Li₆¹⁷⁺ as a triangle with its edges' midpoints: a lower bound from the local energy, built term by term

An electron moves around these fixed nuclei, with positions (x, y, z) in bohr:
  1: charge 3 at (0.693, 0, 0)
  2: charge 3 at (−0.346, 0.6, 0)
  3: charge 3 at (−0.346, −0.6, 0)
  4: charge 3 at (0.173, 0.3, 0)
  5: charge 3 at (−0.346, 0, 0)
  6: charge 3 at (0.173, −0.3, 0)
E is the ground-state energy. In atomic units, without the constant repulsion between the nuclei, H = −∇²/2 + V, where V is the sum over the nuclei of −(charge)/(distance from the nucleus). Write Δ for ∇².
A variational calculation with many Gaussians gives E ≈ −29.70 (computed). The task is to prove a lower bound without a basis set.

Terms that are alike share a coefficient, and are written as sums:
  Σ is over all the nuclei
  Σ_A is over nuclei 1, 2 and 3
  Σ_B is over nuclei 4, 5 and 6
  Σ_K is over the pairs (1, 4), (1, 6), (2, 4), (2, 5), (3, 5) and (3, 6), 0.60 apart
  Σ_L is over the pairs (4, 5), (4, 6) and (5, 6), 0.60 apart
  Σ_T is over the triples (1, 4, 6), (2, 4, 5) and (3, 5, 6)
  Σ_U is over the triple (4, 5, 6)
Inside a sum, a, b and d are the electron's distances from the first, second and third nucleus. So |∇a| = 1 and Δa = 2/a, and c = ∇a·∇b is the cosine of the angle between the directions to the two nuclei. Also r² = x² + y² + z².

The local energy of φ = exp(−S) is
  W = Hφ/φ = V + ΔS/2 − |∇S|²/2.
For any state ψ, integration by parts gives ⟨ψ|H − W|ψ⟩ = ∫|∇ψ − ψ∇φ/φ|²/2 ≥ 0, so E ≥ inf W (Barta's inequality). Here S must be finite inside the region. It may have cusps, but no kink across a surface, which would add a delta function to W. W is concave in the coefficients of S, so optimizing them is a convex problem with one constraint for each configuration, and only a few constraints are active. Adding a multiple of f to S changes W at the rate Δf/2 − ∇S·∇f. It can raise the best bound by at most its coefficient times the sum of these rates, weighted by the active constraints' Lagrange multipliers. Limits are for ε → 0⁺. Where W diverges, the constraint is that its leading coefficient is not negative, and the rates are those of that coefficient. The rates use the printed coefficients. Multipliers and optimized values are only computed. The multipliers add up to 1, apart from those where W diverges, and negligible ones are left out. “Proved” means that W ≥ the bound was verified for all configurations by interval arithmetic on boxes, with 1/r as a coordinate far away, and with each pole bounded through its coefficient. Proved bounds are rounded down, and the gaps and their percentages come from the bounds and E as printed.

Start with S = α Σ_A(a) + β Σ_B(a), a product of orbitals on all the nuclei. W's poles at the nuclei must not be negative, so α ≥ 3 and β ≥ 3. But far away all the ∇a are parallel, so |∇S|² tends to at least 324, and the best bound is only −162. S needs each cusp only near its own nucleus.

Each new term comes from a scan of simple ones, with additive constants sized from the variational calculation. Every candidate in turn is added, with all the coefficients roughly optimized, and one is picked by how close its bound comes to the computed E, with a penalty for a long formula. The other candidates shown are sampled afterwards, favouring those that gain, but leaving out any that beat it or nearly tie. Pairs of the candidates shown are tried too, though some may be skipped. A pair is kept only if it looks clearly better than those tried that include the term picked and have no tiny coefficient. The search also tries dropping a term that it added earlier. These tries are reported only when they are adopted.

Round 1. About 130 candidates are tried for a term γf, including these:
  f = ln(0.7 Σ_A(exp(−4a)) + Σ_B(exp(−4a))).
  f = Σ_K(1/(a² + b²)), Δf = Σ_K(−12/(a² + b²)² + 8a²/(a² + b²)³ + 8b²/(a² + b²)³ + 16abc/(a² + b²)³).
  f = ln(Σ(a)), for which, with m for the sum, ∇m = Σ((1)∇a), Δm = Σ(2/a) and Δf = Δm/m − |∇m|²/m².
  f = Σ_T(abd/(a + b + d)³).
With all the coefficients optimized again:
  f | best γ | bound
  ln(0.7 Σ_A(exp(−4a)) + Σ_B(exp(−4a))) | −0.88 | −30.6
  Σ_K(1/(a² + b²)) | no gain (meaning under about 1% of what is left to gain)
  ln(Σ(a)) | 20 | −92.2
  Σ_T(abd/(a + b + d)³) | 13 | −35.5
Keep ln(0.7 Σ_A(exp(−4a)) + Σ_B(exp(−4a))), so that S = α Σ_A(a) + β Σ_B(a) + γ ln(0.7 Σ_A(exp(−4a)) + Σ_B(exp(−4a))).
With γ = −0.87, β = 0.54 and α = 0.34, E ≥ −30.6 is proved, which leaves a gap of 0.90 to the computed E.
At the optimum, the active constraints are:
  (1) (−0.5, 0, 0), 0.15 from nucleus 5: multiplier 0.45
  (2) (0, 0, 0.18), 0.39 from nuclei 4, 5 and 6: multiplier 0.36
  (3) (−0.15, 0.27, 0), 0.32 from nucleus 4: multiplier 0.19

Round 2. About 110 candidates are tried for a term δf, including these:
  f = Σ_K(a/(a + b)), Δf = Σ_K(2/(a(a + b)) − 2(2 + c)/(a + b)² − 2a/(b(a + b)²) + 4a(1 + c)/(a + b)³).
  f = Σ_A(ln(0.3 + a)), Δf = Σ_A(2/(a(0.3 + a)) − 1/(0.3 + a)²).
  f = ln(1.5 Σ_A(exp(−6a)) + Σ_B(exp(−6a))).
  f = Σ_L(1/(0.1 + ab)), Δf = Σ_L(−2a/(b(0.1 + ab)²) − 2b/(a(0.1 + ab)²) − 2c/(0.1 + ab)² + 2a²/(0.1 + ab)³ + 2b²/(0.1 + ab)³ + 4abc/(0.1 + ab)³).
  f = ln(Σ(a)).
  f = Σ_L(ln(0.1 + (a − b)²)), Δf = Σ_L(4(a − b)/(a(0.1 + (a − b)²)) − 4(a − b)/(b(0.1 + (a − b)²)) + 4(1 − c)/(0.1 + (a − b)²) + 8(a − b)²(c − 1)/(0.1 + (a − b)²)²).
  f = Σ_A(ln(1 + a)), Δf = Σ_A(2/(a(1 + a)) − 1/(1 + a)²).
With all the coefficients optimized again:
  f | rates at (1), (2), (3) | weighted sum | best δ | bound
  Σ_K(a/(a + b)) | 2.8, −1.3, 1.3 | 1.0 | 0.16 | −30.43
  Σ_A(ln(0.3 + a)) | −3.5, 0.82, 4.3 | −0.46 | −0.13 | −30.57
  ln(1.5 Σ_A(exp(−6a)) + Σ_B(exp(−6a))) | −2.2, 7.0, 1.2 | 1.8 | 0.25 | −30.25
  Σ_L(1/(0.1 + ab)) | 110, 3.2, −0.86 | 50 | 0.0022 | −30.48
  ln(Σ(a)) | −2.7, 1.8, 2.1 | −0.17 | −0.27 | −30.55
  Σ_L(ln(0.1 + (a − b)²)) | −19, 71, 16 | 20 | 0.015 | −30.48
  Σ_A(ln(1 + a)) | −2.0, 0.84, 2.4 | −0.14 | −0.81 | −30.51
Keep ln(1.5 Σ_A(exp(−6a)) + Σ_B(exp(−6a))), so that S = α Σ_A(a) + β Σ_B(a) + γ ln(0.7 Σ_A(exp(−4a)) + Σ_B(exp(−4a))) + δ ln(1.5 Σ_A(exp(−6a)) + Σ_B(exp(−6a))).
With δ = 0.25, γ = −1.38, β = 0.25 and α = 0.56, E ≥ −30.26 is proved, which leaves a gap of 0.56.
At the optimum, the active constraints are:
  (1) (−0.144, 0, 0.197), 0.28 from nucleus 5: multiplier 0.52
  (2) (−0.48, 0, 0), 0.13 from nucleus 5: multiplier 0.31
  (3) (−0.24, 0.41, 0.2), 0.30 from nucleus 2: multiplier 0.17

Round 3. About 110 candidates are tried for a term ηf, including these:
  f = Σ_L(ln(a + b)), Δf = Σ_L(2/(a(a + b)) + 2/(b(a + b)) − 2(1 + c)/(a + b)²).
  f = Σ_T(abd/(a + b + d)³).
  f = Σ_K(1/(a + b)), Δf = Σ_K(−2/(a(a + b)²) − 2/(b(a + b)²) + 4(1 + c)/(a + b)³).
  f = 1/Σ(1/(0.5 + a)), for which, with m for the sum, ∇m = Σ((−1/(0.5 + a)²)∇a), Δm = Σ(2/(0.5 + a)³ − 2/(a(0.5 + a)²)) and Δf = 2|∇m|²/m³ − Δm/m².
  f = Σ_B(a²/(1 + a)), Δf = Σ_B(6/(1 + a) − 6a/(1 + a)² + 2a²/(1 + a)³).
  f = Σ_T(abd/(a + b + d)²).
  f = Σ_T(ln(a + b + d)).
With all the coefficients optimized again:
  f | rates at (1), (2), (3) | weighted sum | best η | bound
  Σ_L(ln(a + b)) | 3.8, −12, −7.7 | −3.1 | −0.054 | −30.20
  Σ_T(abd/(a + b + d)³) | −0.26, 0.0084, −0.19 | −0.16 | −0.47 | −30.19
  Σ_K(1/(a + b)) | 4.9, 12, 4.8 | 7.1 | 0.028 | −30.08
  1/Σ(1/(0.5 + a)) | 0.024, −0.061, −0.066 | −0.018 | −4.4 | −30.20
  Σ_B(a²/(1 + a)) | 2.5, −2.5, −0.94 | 0.37 | 0.60 | −30.12
  Σ_T(abd/(a + b + d)²) | −0.090, −0.026, −0.37 | −0.12 | −0.61 | −30.20
  Σ_T(ln(a + b + d)) | 2.2, −7.8, −3.6 | −1.9 | −0.094 | −30.15
Keep Σ_K(1/(a + b)), so that S = α Σ_A(a) + β Σ_B(a) + γ ln(0.7 Σ_A(exp(−4a)) + Σ_B(exp(−4a))) + δ ln(1.5 Σ_A(exp(−6a)) + Σ_B(exp(−6a))) + η Σ_K(1/(a + b)).
With η = 0.028, δ = 0.24, γ = −1.392, β = 0.22 and α = 0.688, E ≥ −30.09 is proved, which leaves a gap of 0.39.
At the optimum, the active constraints are:
  (1) (0, 0, 0), 0.35 from nuclei 4, 5 and 6: multiplier 0.33
  (2) (−0.49, 0, 0), 0.14 from nucleus 5: multiplier 0.3
  (3) (−0.22, 0.38, 0), 0.25 from nucleus 2: multiplier 0.21
  (4) (−0.25, 0.44, 0.36), 0.41 from nucleus 2: multiplier 0.09
  (5) (−0.5, 0.87, 0), 0.31 from nucleus 2: multiplier 0.07

Round 4. About 100 candidates are tried for a term ζf, including these:
  f = z²/√(0.1 + r²), Δf = −7z²/((0.1 + r²)√(0.1 + r²)) + 3r²z²/((0.1 + r²)²√(0.1 + r²)) + 2/√(0.1 + r²).
  f = z²/√(0.3 + r²), Δf = −7z²/((0.3 + r²)√(0.3 + r²)) + 3r²z²/((0.3 + r²)²√(0.3 + r²)) + 2/√(0.3 + r²).
  f = Σ_K(ln(0.03 + (a − b)²)), Δf = Σ_K(4(a − b)/(a(0.03 + (a − b)²)) − 4(a − b)/(b(0.03 + (a − b)²)) + 4(1 − c)/(0.03 + (a − b)²) + 8(a − b)²(c − 1)/(0.03 + (a − b)²)²).
  f = Σ_L((a − b)⁴), Δf = Σ_L(8(a − b)³/a − 8(a − b)³/b + 24(1 − c)(a − b)²).
  f = Σ_L(ln(0.1 + (a − b)²)).
With all the coefficients optimized again:
  f | rates at (1), (2), (3), (4), (5) | weighted sum | best ζ | bound
  z²/√(0.1 + r²) | 3.2, 1.7, 1.8, −2.6, 0.95 | 1.8 | 0.0094 | −30.07
  z²/√(0.3 + r²) | 1.8, 1.4, 1.4, −2.3, 0.87 | 1.2 | 0.019 | −30.06
  Σ_K(ln(0.03 + (a − b)²)) | −64, −52, −45, −22, −5.5 | −49 | −0.00082 | −30.05
  Σ_L((a − b)⁴) | 0.0000034, −7.4, 0.33, 0.46, −0.32 | −2.1 | −0.084 | −29.96
  Σ_L(ln(0.1 + (a − b)²)) | 90, −21, 9.5, 6.8, −0.24 | 26 | 0.0086 | −30.01
Keep Σ_L((a − b)⁴), so that S = α Σ_A(a) + β Σ_B(a) + γ ln(0.7 Σ_A(exp(−4a)) + Σ_B(exp(−4a))) + δ ln(1.5 Σ_A(exp(−6a)) + Σ_B(exp(−6a))) + η Σ_K(1/(a + b)) + ζ Σ_L((a − b)⁴).
With ζ = −0.09, η = 0.025, δ = 0.16, γ = −1.16, β = 0.35 and α = 0.65, E ≥ −29.98 is proved, which leaves a gap of 0.28.
At the optimum, the active constraints are:
  (1) (−0.18, 0, 0.15), 0.22 from nucleus 5: multiplier 0.41
  (2) (−0.19, 0.32, 0), 0.32 from nucleus 2: multiplier 0.31
  (3) (−0.45, 0.78, 0), 0.21 from nucleus 2: multiplier 0.17
  (4) (−0.485, 0, 0), 0.14 from nucleus 5: multiplier 0.11

Round 5. About 90 candidates are tried for a term κf, including these:
  f = Σ_K(ln(a² + b²)), Δf = Σ_K(12/(a² + b²) − 4a²/(a² + b²)² − 4b²/(a² + b²)² − 8abc/(a² + b²)²).
  f = Σ_T(ln(a² + b² + d²)).
  f = Σ_K(1/(a² + b²)).
  f = ln(Σ(1/(0.5 + a)²)), for which, with m for the sum, ∇m = Σ((−2/(0.5 + a)³)∇a), Δm = Σ(6/(0.5 + a)⁴ − 4/(a(0.5 + a)³)) and Δf = Δm/m − |∇m|²/m².
  f = Σ_U(abd/(a + b + d)²).
One more from the sample is left out, because its weighted sum of rates is unreliable.
With all the coefficients optimized again:
  f | rates at (1), (2), (3), (4) | weighted sum | best κ | bound
  Σ_K(ln(a² + b²)) | 16, 41, −61, −23 | 6.4 | 0.016 | −29.886
  Σ_T(ln(a² + b² + d²)) | 12, 21, −31, −17 | 4.3 | 0.019 | −29.899
  Σ_K(1/(a² + b²)) | 14, −160, 66, 46 | −28 | −0.0048 | −29.871
  ln(Σ(1/(0.5 + a)²)) | −0.75, −1.3, 6.9, 0.89 | 0.56 | 0.15 | −29.915
  Σ_U(abd/(a + b + d)²) | −0.0057, −0.040, −0.57, 0.19 | −0.091 | −0.54 | −29.936
Keep Σ_K(1/(a² + b²)), so that S = α Σ_A(a) + β Σ_B(a) + γ ln(0.7 Σ_A(exp(−4a)) + Σ_B(exp(−4a))) + δ ln(1.5 Σ_A(exp(−6a)) + Σ_B(exp(−6a))) + η Σ_K(1/(a + b)) + ζ Σ_L((a − b)⁴) + κ Σ_K(1/(a² + b²)).
With κ = −0.005, ζ = −0.1, η = 0.055, δ = 0.14, γ = −1.141, β = 0.417 and α = 0.6, E ≥ −29.879 is proved, which leaves a gap of 0.18.

In all, S = 0.6 Σ_A(a) + 0.417 Σ_B(a) − 1.141 ln(0.7 Σ_A(exp(−4a)) + Σ_B(exp(−4a))) + 0.14 ln(1.5 Σ_A(exp(−6a)) + Σ_B(exp(−6a))) + 0.055 Σ_K(1/(a + b)) − 0.1 Σ_L((a − b)⁴) − 0.005 Σ_K(1/(a² + b²))
gives E ≥ −29.879. The gap is 0.60% of the binding energy, −E.